Anticommuting sets for the transverse-field Ising model on an infinite decorated chain of four sites per cell

Each site has a spin ½ with Pauli matrices X, Y, Z, and a string is a product of these. H is the sum of h over all shifts of the site numbers by multiples of 4. Enclose the ground-state energy per cell, e₀, for
  (a) h = −2Z₁Z₃ − 4Z₂Z₃ − 2Z₂Z₄ − 4Z₂Z₆ − 2Z₃Z₆ − 4Z₃Z₇ − 5X₁ − 5X₂ − 4X₃ − 4X₄
  (b) h = 4Z₁Z₃ + 4Z₂Z₃ + 2Z₂Z₄ + 4Z₂Z₆ + 2Z₃Z₆ + 4Z₃Z₇ − 2X₁ − X₂ − 3X₃ − 2X₄

Bounds are rounded outwards (lower ones down, upper ones up). Percentages come from the rounded numbers as printed.

(a) Giving each term its own lowest eigenvalue, e₀ ≥ −36. After averaging the state over shifts, a string and its shifts have the same mean. These terms anticommute:
  Z₁Z₃ with X₁, X₃
  Z₂Z₃ with X₂, X₃
  Z₂Z₄ with X₂, X₄
  Z₂Z₆ with X₂, X₆
  Z₃Z₆ with X₃, X₆
  Z₃Z₇ with X₃, X₇
A sum Σ aP of mutually anticommuting strings squares to Σ a², so it is at least −√(Σ a²). Splitting the terms into such groups,
  −5X₁ − 2Z₁Z₃ ≥ −√(25 + 4) = −√29
  −5X₂ − 4Z₂Z₃ ≥ −√(25 + 16) = −√41
  −4X₃ − 4Z₃Z₇ ≥ −√(16 + 16) = −4√2
  −4X₄ − 2Z₂Z₄ ≥ −√(16 + 4) = −2√5
  −4Z₂Z₆ − 2Z₃Z₆ ≥ −6 (term by term)
and e₀ ≥ −6 − 4√2 − 2√5 − √29 − √41 ≥ −27.9173.

Putting a = ⟨P⟩ gives Σ⟨P⟩² ≤ 1 on any such set. These inequalities can be added with weights, even where the sets overlap. The weighted sets
  2 × {Z₁Z₃, X₁}
  2 × {Z₂Z₃, X₂}
  2 × {Z₂Z₄, X₄}
  2 × {Z₂Z₆, X₂}
  1 × {Z₃Z₆, X₃}
  2 × {Z₃Z₇, X₃}
add up to 2⟨Z₁Z₃⟩² + 2⟨Z₂Z₃⟩² + 2⟨Z₂Z₄⟩² + 2⟨Z₂Z₆⟩² + ⟨Z₃Z₆⟩² + 2⟨Z₃Z₇⟩² + 2⟨X₁⟩² + 4⟨X₂⟩² + 3⟨X₃⟩² + 2⟨X₄⟩² ≤ 11. By Cauchy–Schwarz, with each squared coupling divided by its coefficient in that sum,
  ⟨h⟩² ≤ 11·(4/2 + 16/2 + 4/2 + 16/2 + 4 + 16/2 + 25/2 + 25/4 + 16/3 + 16/2) = 8459/12,
so e₀ ≥ −26.5503.

For an upper bound, take these blocks side by side (unnormalized, with Z = 1 on ↑), repeated every four sites:
  3|↑⟩ + 2|↓⟩ on site 1, with ⟨X₁⟩ = 12/13, ⟨Z₁⟩ = 5/13
  6|↑⟩ + |↓⟩ on site 2, with ⟨X₂⟩ = 12/37, ⟨Z₂⟩ = 35/37
  7|↑⟩ + |↓⟩ on site 3, with ⟨X₃⟩ = 7/25, ⟨Z₃⟩ = 24/25
  3|↑⟩ + 2|↓⟩ on site 4, with ⟨X₄⟩ = 12/13, ⟨Z₄⟩ = 5/13
A term's mean is the product of its parts' means in the blocks. This gives ⟨h⟩ = −2·(5/13)·(24/25) − 4·(35/37)·(24/25) − 2·(35/37)·(5/13) − 4·(35/37)·(35/37) − 2·(24/25)·(35/37) − 4·(24/25)·(24/25) − 5·(12/13) − 5·(12/37) − 4·(7/25) − 4·(12/13) ≤ −25.2297.

Hence −26.5503 ≤ e₀ ≤ −25.2297, a gap of 5.2% of the trial energy's depth below the spectrum's mean (at 0). A ring of 12 sites gives −25.281 (uncertified).

(b) Term by term, e₀ ≥ −28. Grouping the terms,
  −2X₁ + 4Z₁Z₃ ≥ −√(4 + 16) = −2√5
  −X₂ + 4Z₂Z₃ ≥ −√(1 + 16) = −√17
  −3X₃ + 4Z₃Z₇ ≥ −√(9 + 16) = −5
  −2X₄ + 2Z₂Z₄ ≥ −√(4 + 4) = −2√2
  4Z₂Z₆ + 2Z₃Z₆ ≥ −6 (term by term)
and e₀ ≥ −11 − 2√2 − 2√5 − √17 ≥ −22.4237.

The weighted sets
  4 × {Z₁Z₃, X₁}
  4 × {Z₂Z₃, X₃}
  3 × {Z₂Z₄, X₄}
  4 × {Z₂Z₆, X₂}
  2 × {Z₃Z₆, X₃}
  4 × {Z₃Z₇, X₃}
add up to 4⟨Z₁Z₃⟩² + 4⟨Z₂Z₃⟩² + 3⟨Z₂Z₄⟩² + 4⟨Z₂Z₆⟩² + 2⟨Z₃Z₆⟩² + 4⟨Z₃Z₇⟩² + 4⟨X₁⟩² + 4⟨X₂⟩² + 10⟨X₃⟩² + 3⟨X₄⟩² ≤ 21. By Cauchy–Schwarz,
  ⟨h⟩² ≤ 21·(16/4 + 16/4 + 4/3 + 16/4 + 4/2 + 16/4 + 4/4 + 1/4 + 9/10 + 4/3) = 9583/20,
so e₀ ≥ −37√35/10 ≥ −21.8895.

For an upper bound, start from the uniform mixture with X₁ = 1, Z₂Z₃ = Z₂Z₄ = Z₂Z₆ = −1, repeated every four sites. With c = cos θ and s = sin θ, U = exp(iθG/2) has U†PU = cP + i·sPG if P anticommutes with G. Apply U, with all its repeats, in turn for
  G = Y₁Z₃, c₁ = 3/5, s₁ = −4/5
  G = Z₂Y₄, c₂ = 21/29, s₂ = 20/29
  G = Z₂Y₃, c₃ = 40/41, s₃ = 9/41
Only products of the fixed strings have nonzero means in the starting state, so ⟨Z₁Z₃⟩ = s₁c₃ = −32/41, ⟨Z₂Z₃⟩ = −c₃ = −40/41, ⟨Z₂Z₄⟩ = −c₂ = −21/29, ⟨Z₂Z₆⟩ = −1, ⟨Z₃Z₆⟩ = c₃ = 40/41, ⟨Z₃Z₇⟩ = −c₃² = −1600/1681, ⟨X₁⟩ = c₁ = 3/5, ⟨X₂⟩ = 0, ⟨X₃⟩ = s₃ = 9/41, ⟨X₄⟩ = s₂ = 20/29. This gives ⟨h⟩ = 4·(−32/41) + 4·(−40/41) + 2·(−21/29) + 4·(−1) + 2·(40/41) + 4·(−1600/1681) − 2·(3/5) − 3·(9/41) − 2·(20/29) ≤ −17.5665.

Hence −21.8895 ≤ e₀ ≤ −17.5665, a gap of 25% of the trial energy's depth below the spectrum's mean (at 0). A ring of 12 sites, which the trial state does not fit, gives −14.159.